Lowest level of a polyomino of 16 squares with free and hard walls

· · · A · · · ·
· · B C D E · ·
· · · F G H I J
K L M N O P · ·

In the union of these 16 unit squares, a particle has the energy ∫|∇ψ|² + ∮αψ², so that ∂ψ/∂n + αψ = 0 on the boundary. Here α = ∞ (hard, ψ = 0) along the bottom of KLMNOP and the top of B; and α = 0 (free, or Neumann) on every other wall. Bound the lowest eigenvalue λ, in the continuum. Where is the coarse lower bound's slack?

Bounds are rounded outwards (lower ones down, upper ones up). Gaps come from the printed bounds.

Along a straight run of squares, the energy per unit probability is at least the lowest level of an interval with the same length and end coefficients.

direction | runs | length | α at the ends | level ≥
along x | A | 1 | 0, 0 | 0
along x | BCDE | 4 | 0, 0 | 0
along x | FGHIJ | 5 | 0, 0 | 0
along x | KLMNOP | 6 | 0, 0 | 0
along y | ACFN | 4 | 0, ∞ | 0.154
along y | B, K, L, M | 1 | 0, ∞ | 2.467
along y | DGO, EHP | 3 | 0, ∞ | 0.274
along y | I, J | 1 | 0, 0 | 0

No square's two runs are cheaper than I's, so slicing gives only λ ≥ 0.

From above, try a piecewise bilinear ψ with these corner values:

 ·  ·  ·  3  2  ·  ·  ·  ·
 ·  ·  0  0  4  8 10  ·  ·
 ·  ·  1  2  4  8 11 17 20
 0  0  0  2  3  5  9 17 20
 0  0  0  0  0  0  0  ·  ·

Summed over A to P, ∫|∇ψ|² = (40 + 16 + 64 + 96 + 40 + 16 + 82 + 112 + 304 + 54 + 0 + 0 + 16 + 40 + 106 + 334)/6 = 220 and ∫ψ² = (196 + 28 + 256 + 1344 + 3100 + 280 + 940 + 2506 + 6712 + 12348 + 0 + 0 + 16 + 76 + 196 + 604)/36 = 1589/2. So λ ≤ 440/1589 ≤ 0.2770.

Hersch's method gives each shared edge its own number p, and adds p∫ψ² over that edge to the energy on one side and −p∫ψ² on the other, which changes nothing in total. Each square then separates into intervals with these Robin coefficients at their ends (α at walls), and λ is at least the lowest square's level. The table gives each interval's two coefficients and its ground state, with rounded constants and coordinates measured within the square, and adds up the exact levels, each rounded down.

square | x ends: ground state | y ends: ground state | level ≥
A | (0, 0): 1 | (0.24, 0): cos(0.471(1−y)) | 0.221
B | (0, −1.35): cosh(1.49x) | (0, ∞): cos(πy/2) | −2.231 + 2.467 = 0.236
C | (1.35, −0.33): sin(0.652x + 0.45) | (0.06, −0.24): cosh(0.455y + 0.13) | 0.425 − 0.207 = 0.218
D | (0.33, −0.28): sinh(0.204x + 0.72) | (0.29, 0): cos(0.514(1−y)) | −0.042 + 0.264 = 0.222
E | (0.28, 0): cos(0.506(1−x)) | (−0.03, 0): cosh(0.174(1−y)) | 0.255 − 0.031 = 0.224
F | (0, −0.42): cosh(0.697x) | (1.1, −0.06): cos(0.845y − 0.92) | −0.486 + 0.713 = 0.227
G | (0.42, −0.31): sinh(0.140x + 0.35) | (0.81, −0.29): sin(0.492y + 0.55) | −0.020 + 0.242 = 0.222
H | (0.31, −0.64): cosh(0.769x + 0.43) | (1.06, 0.03): cos(0.900y − 0.87) | −0.591 + 0.810 = 0.219
I | (0.64, −0.24): cos(0.466x − 0.94) | (0, 0): 1 | 0.217
J | (0.24, 0): cos(0.471(1−x)) | (0, 0): 1 | 0.221
K | (0, −1.35): cosh(1.49x) | (∞, 0): sin(πy/2) | −2.231 + 2.467 = 0.236
L | (1.35, −1.49): cosh(1.50x + 1.5) | (∞, 0): sin(πy/2) | −2.244 + 2.467 = 0.223
M | (1.49, −1.49): exp(1.49x) | (∞, 0): sin(πy/2) | −2.221 + 2.467 = 0.246
N | (1.49, −0.3): sin(0.726x + 0.45) | (∞, −1.1): sinh(0.553y) | 0.526 − 0.307 = 0.219
O | (0.3, −0.47): cosh(0.574x + 0.58) | (∞, −0.81): sin(0.741y) | −0.330 + 0.548 = 0.218
P | (0.47, 0): cos(0.636(1−x)) | (∞, −1.06): sinh(0.427y) | 0.404 − 0.183 = 0.221

Hence λ ≥ 0.217, set by I. Subdividing tightens this. Each row below uses the optimal p on its grid for the lower bound, and Rayleigh–Ritz with piecewise biquadratic functions for the upper one. Graded parts grow as 1:3:5:… from both ends.

parts per side | numbers p | functions | lower | upper | gap/upper | time
1 | 19 | 75 | 0.221 | 0.251 | 12% | 9 ms
2 equal | 102 | 279 | 0.230 | 0.248 | 7.3% | 20 ms
4 graded | 460 | 1071 | 0.2379 | 0.2444 | 2.7% | 50 ms
8 graded | 1944 | 4191 | 0.2409 | 0.2435 | 1.1% | 0.2 s
16 graded | 7984 | 16575 | 0.24212 | 0.24307 | 0.39% | 0.9 s

With undivided squares, the best p makes all 16 levels equal, and their Lagrange multipliers act as probabilities. On the best trial state the 16 inequalities have a total slack of 0.24307 − 0.221 ≈ 0.022. The shares, uncertified, are:

square | multiplier | trial probability | slack
J | 37.1% | 41.7% | 0.4%
I | 23.0% | 24.6% | 13.0%
E | 10.2% | 9.6% | 7.0%
H | 8.3% | 8.4% | 11.8%
D | 6.4% | 5.0% | 6.8%
G | 3.6% | 3.4% | 2.3%
P | 1.4% | 1.6% | 7.7%
C | 2.8% | 1.6% | 19.1%
A | 4.0% | 1.6% | 21.6%
F | 1.8% | 1.4% | 3.1%
O | 0.7% | 0.7% | 0.2%
N | 0.3% | 0.2% | 0.6%
B | 0.4% | 0.2% | 6.1%
the other three together | <0.1% | <0.1% | 0.3%